Exact dimer ground states of a spin-(2, 2, ½, ½) chain with two dimers per cell

Each cell n ∈ ℤ has spins aₙ, bₙ, cₙ and dₙ of lengths 2, 2, ½ and ½ (ħ = 1), in that order. With Tₙ = aₙ + bₙ and Uₙ = cₙ + dₙ,

H = D + λV, D = Σₙ [0.5 Tₙ² + Uₙ²], V = Σₙ [cₙ·Tₙ + bₙ·Uₙ + bₙ₊₁·Uₙ].

Singlets on these dimers have energy 0. Bracket the range −λ₋ ≤ λ ≤ λ₊ in which no state is lower.

Bounds are rounded outwards (lower ones down, upper ones up), but values after ≈ are rounded to the nearest. Percentages come from the printed bounds.

If C is a spin, or a sum of spins, outside a dimer of total spin T, and has length at most ℓ, then −r T²/2 ≤ C·T ≤ ℓ T²/2, with r = 1 for ℓ = ½ and ℓ + 1 otherwise, the triplet being the worst case. H ≥ 0 as long as each dimer's term in D pays for its terms in λV.

For λ > 0, the terms of V, grouped by dimer, obey cₙ·Tₙ ≥ −Tₙ²/2 and (bₙ + bₙ₊₁)·Uₙ ≥ −5 Uₙ²/2, so λ₊ ≥ 2/5. H is also the sum of the translates of

0.5 T₂² + 0.45 U₁² + 0.55 U₂² + λ[c₂·T₂ + b₂·U₂ + b₂·U₁],

which on c₁…d₂ first turns negative at |λ| = 1.0500 for total spin 0, 0.5509 for 1, 0.5509 for 2 and 1.1478 for 3 (and no sooner for any other), so λ₊ ≥ 0.55.

Any state with ⟨λV⟩ < 0 wins once |λ| > ⟨D⟩/|⟨V⟩|. Trial states that gained little or nothing are left out. As a product state that repeats every two cells, couple a₁ + c₁ (spin 5/2) with b₁ to total spin ½, pointing up, so that ⟨a₁·b₁⟩ = −28/5, ⟨b₁·c₁⟩ = −7/5, ⟨aᶻ₁⟩ = 14/15, ⟨cᶻ₁⟩ = 7/30 and ⟨bᶻ₁⟩ = −2/3; couple d₁ + a₂ (spin 5/2) with b₂ to total spin ½, pointing up, so that ⟨d₁·b₂⟩ = −7/5, ⟨a₂·b₂⟩ = −28/5, ⟨dᶻ₁⟩ = 7/30, ⟨aᶻ₂⟩ = 14/15 and ⟨bᶻ₂⟩ = −2/3; couple c₂ with d₂ to a singlet, so that ⟨c₂·d₂⟩ = −3/4. Per cell this has ⟨D⟩ = 271/225 and ⟨V⟩ = −79/45, so λ₊ ≤ 271/395 ≈ 0.6861. The best state of a finite run, with singlets elsewhere, gives λ₊ ≤ 0.6044 on a₁…b₂ (total spin 1) and 0.5994 on a₁…d₂ (1). Matrix-product states of bond dimension χ give λ₊ ≤ 2.7641/4.6900 ≤ 0.5894 (χ = 4) and 2.6570/4.5657 ≤ 0.582 (χ = 8). The shares printed above for c₁…d₂ are rounded, so its optimized bound below is higher. Sharing each term among its copies in a cluster, equally or optimally, gives these lower bounds on λ₊:

best cluster tried of each length | equal shares | optimized | short of 0.582 by | time
c₁…d₂ | 0.530 | 0.551 | 5.3% | 0.05 s
c₁…a₃ | 0.530 | 0.551 | 5.3% | 0.08 s
a₁…d₂ | 0.408 | 0.558 | 4.1% | 3 s

So 0.558 ≤ λ₊ ≤ 0.582. The lower bound comes from the row a₁…d₂, and the upper from the state with χ = 8, by separate certificates that are not printed.

For λ < 0, the terms of −V, grouped by dimer, obey −cₙ·Tₙ ≥ −(1/2) Tₙ²/2 and −(bₙ + bₙ₊₁)·Uₙ ≥ −4 Uₙ²/2, so λ₋ ≥ 1/2. H is also the sum of the translates of

0.5 T₂² + 0.5 U₁² + 0.5 U₂² + λ[c₂·T₂ + b₂·U₂ + b₂·U₁],

which on c₁…d₂ first turns negative at |λ| = 0.7233 for total spin 1, 0.67896 for 2, 0.8980 for 3 and 1.2070 for 4 (and no sooner for any other), so λ₋ ≥ 0.678.

As a product state that repeats every cell, couple d₁ + b₂ (spin 5/2) with a₂ to total spin ½, pointing up, so that ⟨d₁·a₂⟩ = −7/5, ⟨a₂·b₂⟩ = −28/5, ⟨dᶻ₁⟩ = 7/30, ⟨bᶻ₂⟩ = 14/15 and ⟨aᶻ₂⟩ = −2/3; point c₁ up. Per cell this has ⟨D⟩ = 32/15 and ⟨V⟩ = 514/225, so λ₋ ≤ 240/257 ≈ 0.9339. Finite runs give λ₋ ≤ 0.7759 on a₁…b₂ (total spin 1) and 0.7690 on a₁…d₂ (1). Matrix-product states give λ₋ ≤ 2.6101/3.6647 ≤ 0.7123 (χ = 4), 2.4813/3.5350 ≤ 0.702 (χ = 8) and 2.4746/3.5300 ≤ 0.7011 (χ = 16). The shares printed above for c₁…d₂ are rounded, so its optimized bound below is higher. Clusters give these lower bounds on λ₋:

best cluster tried of each length | equal shares | optimized | short of 0.7011 by | time
c₁…d₂ | 0.6789 | 0.680 | 3.0% | 0.06 s
b₁…d₂ | 0.481 | 0.680 | 3.0% | 0.2 s
a₁…d₂ | 0.506 | 0.686 | 2.2% | 3 s

So 0.686 ≤ λ₋ ≤ 0.7011. The lower bound comes from the row a₁…d₂, and the upper from the state with χ = 16, by separate certificates that are not printed.